The 2pσ level of NeF¹⁸⁺ at R = 0.2 bohr

An electron in ℝ³ has H = −½Δ − 10/r_A − 9/r_B in atomic units, with A and B fixed 0.2 apart. In ξ = (r_A+r_B)/0.2 and η = (r_B−r_A)/0.2, 2pσ has axial angular momentum m = 0, no node in ξ and one node in η. We enclose the 2pσ eigenvalue E.

Bounds are rounded outwards (lower ones down, upper ones up). Gaps and percentages come from the printed numbers, unless stated otherwise.

At R = 0 the level is the 2p state of charge 19, at −361/8. 1sσ and 2pσ never cross, so at large R they end at −50 (n = 1 on A) and −81/2 (n = 1 on B), 2pσ with parabolic numbers n₁ = 0, n₂ = 0.

With E = −50p², 2r_Ar_B(H−E) splits into
X = −∂(ξ²−1)∂ + p²(ξ²−1) − 3.8ξ on ξ > 1 and Y = −∂(1−η²)∂ + p²(1−η²) − 0.2η on |η| < 1.
Let α be X's lowest eigenvalue, and β Y's second. Both grow with p, and they cancel at the p of 2pσ. So any p and λ with α ≥ λ ≥ −β prove E ≥ −50p², and the reverse inequalities prove the reverse.

For a lower bound take p = 1.095 and λ = −2.47, and put ν = 3.8/2p = 380/219 and x = 2.19(ξ−1). Expand in Laguerre functions, f = e^(−x/2) Σ cₖLₖ(x). X is the diagonal 4.38(k+1/2) − ν(ν−1) − 3.8, plus D†D with D = x d/dx + x/2 − 161/219. D†D is a sum of squares that link neighbouring k. Dropping the squares that reach k ≥ 2 can only lower X + 2.47. It leaves a diagonal tail ≥ 8.34 and this form, exact in the proof and rounded here:
−0.4156c₀² + 3.964c₁² + (0.7352c₀ + c₁)².
Gaussian elimination, here and below on the exact form, gives the pivots 0.125 (c₀), 0.635 (c₁). Each negative one counts an eigenvalue under λ, and with no negative pivot, α ≥ −2.47.

On series Σ (2l+1)uₗPₗ(η) of Legendre polynomials, Y − 2.47 has the form Σ [(2l+1)(l²+l−2.67)uₗ² + 0.2(l+1)(uₗ−uₗ₊₁)² + 1.199025(l+1)(l+2)(uₗ−uₗ₊₂)²/(2l+3)]. Dropping the squares that reach l ≥ 5 leaves a tail ≥ 27.33 and this symmetric 5×5 band matrix:
l | diagonal | to l+1 | to l+2 | pivot
0 | −1.671 | −0.2 | −0.7994 | −1.67
1 | 0.02883 | −0.4 | −1.439 | 0.0528
2 | 20.50 | −0.6 | −2.055 | 19.1
3 | 68.15 | −0.8 | – | 24.8
4 | 158.8 | – | – | 158
With one negative pivot, β ≥ 2.47 and E ≥ −50(1.095)² ≥ −60.0.

For an upper bound keep every square, but set the coefficients with k ≥ 2 or l ≥ 5 to zero, which can only raise α and β. At p = 1.085, λ = −2.48 and ν = 380/217, X + 2.48 gives
−0.4654c₀² + 3.875c₁² + (0.7512c₀ + c₁)² + (−0.2488c₁)²,
which is about −0.10 at (c₀, c₁) = (5, −1), so α < −2.48. Y − 2.48 gives Σ [(2l+1)(l²+l−2.68)uₗ² + 0.2(l+1)(uₗ−uₗ₊₁)² + 1.177225(l+1)(l+2)(uₗ−uₗ₊₂)²/(2l+3)]:
l | diagonal | to l+1 | to l+2 | pivot
0 | −1.695 | −0.2 | −0.7848 | −1.70
1 | −0.02733 | −0.4 | −1.413 | −0.00373
2 | 20.40 | −0.6 | −2.018 | 46.1
3 | 70.67 | −0.8 | – | 315
4 | 162.9 | – | – | 163
With 2 negative pivots, β < 2.48 and E < −58.8.

Keeping N Laguerre and L Legendre terms, and tuning p, gives these bounds on E. The spreads are the distances between the two bounds on α, and on β, at the true p.
N | L | α spread | β spread | lower | upper | gap/(−E) | time
0 | 0 | – | – | −86.9 | none | – | 7 ms
2 | 3 | 0.001 | 0.5 | −73.1 | −59.2 | 23% | 8 ms
2 | 5 | 0.001 | 0.0004 | −59.486 | −59.446 | 0.067% | 8 ms
3 | 7 | 5×10⁻⁵ | 4×10⁻⁸ | −59.4567 | −59.4554 | 0.0022% | 9 ms
4 | 7 | 4×10⁻⁶ | 4×10⁻⁸ | −59.455945 | −59.455854 | 0.00015% | 8 ms
5 | 7 | 5×10⁻⁷ | 4×10⁻⁸ | −59.455894 | −59.455883 | 1.9×10⁻⁵% | 8 ms
6 | 7 | 7×10⁻⁸ | 4×10⁻⁸ | −59.4558887 | −59.4558863 | 4.0×10⁻⁶% | 8 ms
The first row, with no squares, solves 2p + 1.9/p − 3.61/p² = 2. With long cuts but one whole group of squares omitted, the bound is −73.4 without p²(1−η²) (23% too low), −67.2 without D†D (13% too low) and −64.1 without 0.2(1−η) (7.8% too low).

Uncertified, the eigenfunctions of X and Y for 2pσ have ⟨ξ⟩ = 1.611, ⟨ξ²⟩ = 2.934, ⟨η⟩ = −0.063 and ⟨η²⟩ = 0.614. So ⟨1/r_A⟩ = 10(1.611 − 0.063)/(2.934 − 0.614) = 6.67, ⟨1/r_B⟩ = 10(1.611 + 0.063)/(2.934 − 0.614) = 7.22. Their unrounded values give ⟨−½Δ⟩ = 72.2 and, by the virial theorem, dE/dR = −64.

Stretching NeF¹⁸⁺ in 2pσ, cuts that reach a gap of 0.01% before rounding give:
R | p | N | L | E
0.1 | 0.50 | 3 | 4 | [−50.434, −50.430]
0.2 | 1.1 | 3 | 6 | [−59.457, −59.455]
0.3 | 1.7 | 3 | 6 | [−62.759, −62.758]
0.5 | 2.7 | 2 | 7 | [−59.775, −59.769]
0.8 | 4.1 | 2 | 8 | [−53.086, −53.082]
1.5 | 7.3 | 2 | 11 | [−47.175, −47.173]
At R = 0.3 the level is below both its limits, so neither −361/8 nor −81/2 bounds it from below.